Ising model on the centred rectangular lattice, with J₁, J₃, J₄, J₅ and h

The infinite centred rectangular lattice consists of the integer points (x, y) with x + y even, with metric R² = x² + 2y². Each site has a spin σ = ±1, and H = Σ J σᵢσⱼ − Σ h σᵢ, counting each pair once, with couplings labelled by symmetry class.

class | R² | example | pairs per site
1 | 3 | (0,0) to (1,1) | 2
3 | 8 | (0,0) to (0,2) | 1
4 | 11 | (0,0) to (3,1) | 2
5 | 12 | (0,0) to (2,2) | 2

Bound the ground-state energy per site, E₀, for (J₁, J₃, J₄, J₅, h) = (−3, 2, 3, 2, 2), (3, −1, 1, 1, 17), (12, −12, 4, 9, 20), (6, −1, −2, 2, 1) and (−5, 3, 3, −2, 1).

With spatial averages M = ⟨σ⟩ and C = ⟨σᵢσⱼ⟩, the energy per site is E = 2J₁C₁ + J₃C₃ + 2J₄C₄ + 2J₅C₅ − hM. An inequality that holds in every state of a small cluster can be averaged over all the cluster's symmetry images. That makes it a linear constraint on these moments in any configuration, periodic or not. Below, a, b, c, … are the values on a cluster's sites, in order, and brackets give the classes of their pairs. Each step adds a constraint that the last optimum violates, and minimizes E again. The steps were picked from a wider search, with the final certificate known.

For (−3, 2, 3, 2, 2), E = −2M − 6C₁ + 2C₃ + 6C₄ + 4C₅. Term by term, E ≥ −20 at the moments (M, C₁, C₃, C₄, C₅) = (1, 1, −1, −1, −1).
On the pair a (0,0), b (3,1) [in class 4], L₁ = ⟨(1−a)(1−b)⟩ = 1 − 2M + C₄ ≥ 0. It was −2 at the last optimum; now linear programming gives E ≥ −18 at (0, 1, −1, −1, −1).
On the straight row a (0,0), b (1,1), c (2,2) [ab, bc in class 1; ac in 5], ⟨(a−b+c)²⟩ = 3 − 4C₁ + 2C₅ ≥ 1, as the sum is odd, so L₂ = 1 − 2C₁ + C₅ ≥ 0. It was −2; now E ≥ −12 at (0, 0, −1, −1, −1).
On (0,0), (3,1), (0,2) [ac in 3; ab, bc in 4], (a+b+c)² ≥ 1 gives L₃ = 1 + C₃ + 2C₄ ≥ 0. It was −2; now E ≥ −8 at (0, 0, 1, −1, −1).
On (1,−1), (0,0), (3,1) [ab in 1; bc in 4; ac in 5], (a+b+c)² ≥ 1 gives L₄ = 1 + C₁ + C₄ + C₅ ≥ 0. It was −1; now E ≥ −22/3 at (0, 1/3, 1, −1, −1/3).
The certificate is E + 22/3 = L₁ + (10/3)L₂ + 2L₃ + (2/3)L₄ + (1/3)(1 + C₄), in which no term is negative. From above, a search of periodic cells suggests σ = −1 only where x ≡ 0, 1, 2 mod 6 (6-site cell). Per cell 4 of 12, 0 of 6, 12 of 12 and 8 of 12 pairs are antiparallel, which matches the optimum, so E₀ = −22/3.
Relative to the ordering energy (a uniformly random configuration’s energy minus this one’s), 22/3, the gap went 173%, 145%, 64%, 9.1%, 0, and dropping one constraint reopens it to 27% (L₁), 91% (L₂), 55% (L₃) or 9.1% (L₄). For general couplings the multipliers are h/2 on L₁, (2J₅ − 2J₁)/3 on L₂, J₃ on L₃, (2J₁ + 4J₅)/3 on L₄ and (12J₄ − 4J₁ − 12J₃ − 8J₅ − 3h)/6 on (1 + C₄). Varying h alone, the proof holds for 0 ≤ h ≤ 8/3.

For (3, −1, 1, 1, 17), E = −17M + 6C₁ − C₃ + 2C₄ + 2C₅. With L₁ to L₄, E ≥ −24 at (1, −1, 1, 1, −1).
On (0,0), (1,1) [in class 1], L₅ = ⟨(1−a)(1−b)⟩ = 1 − 2M + C₁ ≥ 0. It was −2; now E ≥ −23/2 at (1/2, 0, 1, 0, −1).
On (0,0), (2,2) [in class 5], L₆ = ⟨(1−a)(1−b)⟩ = 1 − 2M + C₅ ≥ 0. It was −1; now E ≥ −10 at (1/3, −1/3, 1, −1/3, −1/3).
On a (0,0), b (2,0), c (−1,1), d (1,1), e (0,2) [ac, ad, bd, ce, de in 1; ab, cd in a further class 2, with R² = 4; ae in 3; bc in 4; be in 5], ⟨(b+c+d+2e−a−1)²⟩ = 9 − 8M + 6C₁ − 4C₃ + 2C₄ + 4C₅ ≥ 1, so L₇ = 4 − 4M + 3C₁ − 2C₃ + C₄ + 2C₅ ≥ 0. It was −4/3; now E ≥ −19/2 at (1/2, 0, 1, 0, 0).
The certificate is E + 19/2 = (13/8)L₁ + (39/8)L₅ + (5/4)L₆ + (3/8)L₇ + (1/4)(1 − C₃). Take σ = −1 only where x ≡ 0 mod 4 (4-site cell). Per cell 4 of 8, 0 of 4, 4 of 8 and 4 of 8 pairs are antiparallel, which matches the optimum, so E₀ = −19/2.
Relative to the ordering energy, 19/2, the gap went 153%, 21%, 5.3%, 0, and dropping one constraint reopens it to 26% (L₁), 100% (L₅), 11% (L₆) or 5.3% (L₇). The simpler choice of σ = −1 only where y ≡ 0 mod 3 (3-site cell) has moments (1/3, −1/3, −1/3, −1/3, −1/3), so the certificate's nonzero terms are L₇ = 4/3 and 1 − C₃ = 4/3, and it lies (3/8)·(4/3) + (1/4)·(4/3) = 5/6 above the lower bound.

For (12, −12, 4, 9, 20), E = −20M + 24C₁ − 12C₃ + 8C₄ + 18C₅. With L₁ to L₇, E ≥ −36 at (−1/2, −1, 1, 1, −1).
On the sites of L₂, (a+b+c)² ≥ 1 gives L₈ = 1 + 2C₁ + C₅ ≥ 0. It was −2; now E ≥ −30 at (0, 0, 1, 0, −1).
The certificate is E + 30 = 4L₄ + 2L₆ + 4L₇ + 4L₈ + 4(1 − C₃). Take σ = −1 only where x ≡ 0, 1 mod 4 (4-site cell). Per cell 4 of 8, 0 of 4, 4 of 8 and 8 of 8 pairs are antiparallel, which matches the optimum, so E₀ = −30.
Relative to the ordering energy, 30, the gap went 20%, 0, and dropping one constraint reopens it to 10% (L₄), 18% (L₇) or 20% (L₈). Dropping just L₆ costs nothing. As M = (1/4)L₄ − (1/4)L₇ + (1/4)L₈ + (1/2)(1 − C₃), any configuration within ε of E₀ has −(1/16)ε ≤ M ≤ (1/8)ε.

For (6, −1, −2, 2, 1), E = −M + 12C₁ − C₃ − 4C₄ + 4C₅. With L₁ to L₈, E ≥ −13 at (0, −1, 1, 1, 1).
On the sites of L₄, (a+b−c)² ≥ 1 gives L₉ = 1 + C₁ − C₄ − C₅ ≥ 0. It was −2; now E ≥ −32/3 at (1/3, −1/3, 1, 1, −1/3).
The certificate is E + 32/3 = (1/2)L₅ + (31/6)L₈ + (7/6)L₉ + (1 − C₃) + (17/6)(1 − C₄). Take σ = −1 only where x ≡ 0 mod 3 (3-site cell). Per cell 4 of 6, 0 of 3, 0 of 6 and 4 of 6 pairs are antiparallel, which matches the optimum, so E₀ = −32/3.
Relative to the ordering energy, 32/3, the gap went 22%, 0, and dropping one constraint reopens it to 92% (L₈) or 22% (L₉). Dropping just L₅ costs nothing. For general couplings the multipliers are h/2 on L₅, (4J₁ + 4J₅ − h)/6 on L₈, (4J₁ − 8J₅ − h)/6 on L₉, −J₃ on (1 − C₃) and (8J₅ + h − 4J₁ − 12J₄)/6 on (1 − C₄). Varying h alone, the proof holds for 0 ≤ h ≤ 8.

For (−5, 3, 3, −2, 1), E = −M − 10C₁ + 3C₃ + 6C₄ − 4C₅. With L₁ to L₉, E ≥ −35/2 at (1/2, 1, −1, 0, 1).
On the sites of L₄, (b+c−a)² ≥ 1 gives L₁₀ = 1 − C₁ + C₄ − C₅ ≥ 0. It was −1; now E ≥ −12 at (1, 1, −1, 1, 1).
On (0,0), (1,1), (0,2) [ab, bc in 1; ac in 3], (a−b+c)² ≥ 1 gives L₁₁ = 1 − 2C₁ + C₃ ≥ 0. It was −2; now E ≥ −33/4 at (1/4, 1/2, 0, −1/2, 0).
On a (0,0), b (2,0), c (1,1), d (3,1), e (0,2) [ac, bc, bd, ce in 1; ab, cd in 2; ae in 3; ad, de in 4; be in 5], ⟨(2a+b−2c+d+2e−1)²⟩ = 15 − 8M − 18C₁ + 8C₃ + 8C₄ + 4C₅ ≥ 1, so L₁₂ = 7 − 4M − 9C₁ + 4C₃ + 4C₄ + 2C₅ ≥ 0. It was −1/2; now E ≥ −57/7 at (2/7, 3/7, −1/7, −3/7, 1/7).
On a (0,0), b (2,0), c (1,1), d (3,1), e (0,2), add these lines, whose means follow the arrows:
  c − (a + d + e) → −2M
  −(ac + bc + bd + ce) → −4C₁
  ae → C₃
  ad + de → 2C₄
Over 2⁵ states the least sum is −3, so L₁₃ = 3 − 2M − 4C₁ + C₃ + 2C₄ ≥ 0. It was −2/7; now E ≥ −8 at (1/3, 1/3, −1/3, −1/3, 1/3).
The certificate is E + 8 = (1/2)L₃ + 4L₁₀ + 2L₁₁ + (1/2)L₁₃. Take σ = −1 only where x − y ≡ 0 mod 3 (3-site cell). Per cell 2 of 6, 2 of 3, 4 of 6 and 2 of 6 pairs are antiparallel, which matches the optimum, so E₀ = −8.
Relative to the ordering energy, 8, the gap went 119%, 50%, 3.1%, 1.8%, 0, and dropping one constraint reopens it to 9.4% (L₃), 100% (L₁₀), 38% (L₁₁) or 1.8% (L₁₃). For general couplings the multipliers are (2J₁ + 2J₃ − 2J₄ − 4J₅ + 2h)/3 on L₁, (2J₁ + 2J₃ + 4J₄ + 2J₅ − h)/6 on L₃, −2J₅ on L₁₀, (J₁ + 4J₃ − 4J₄ − 5J₅ + h)/3 on L₁₁ and (4J₄ + 8J₅ − 4J₁ − 4J₃ − h)/6 on L₁₃. Varying h alone, the proof holds for 1 ≤ h ≤ 4. Below 1 the structure is beaten by σ = −1 only where x − y ≡ 0, 2 mod 8 (4-site cell), with moments (0, 1/2, 0, −1/2, 0). Above 4 it is beaten by σ = +1 everywhere, with moments (1, 1, 1, 1, 1).

The searches whose results were kept took 0.08 s, with candidate clusters and inequalities already listed.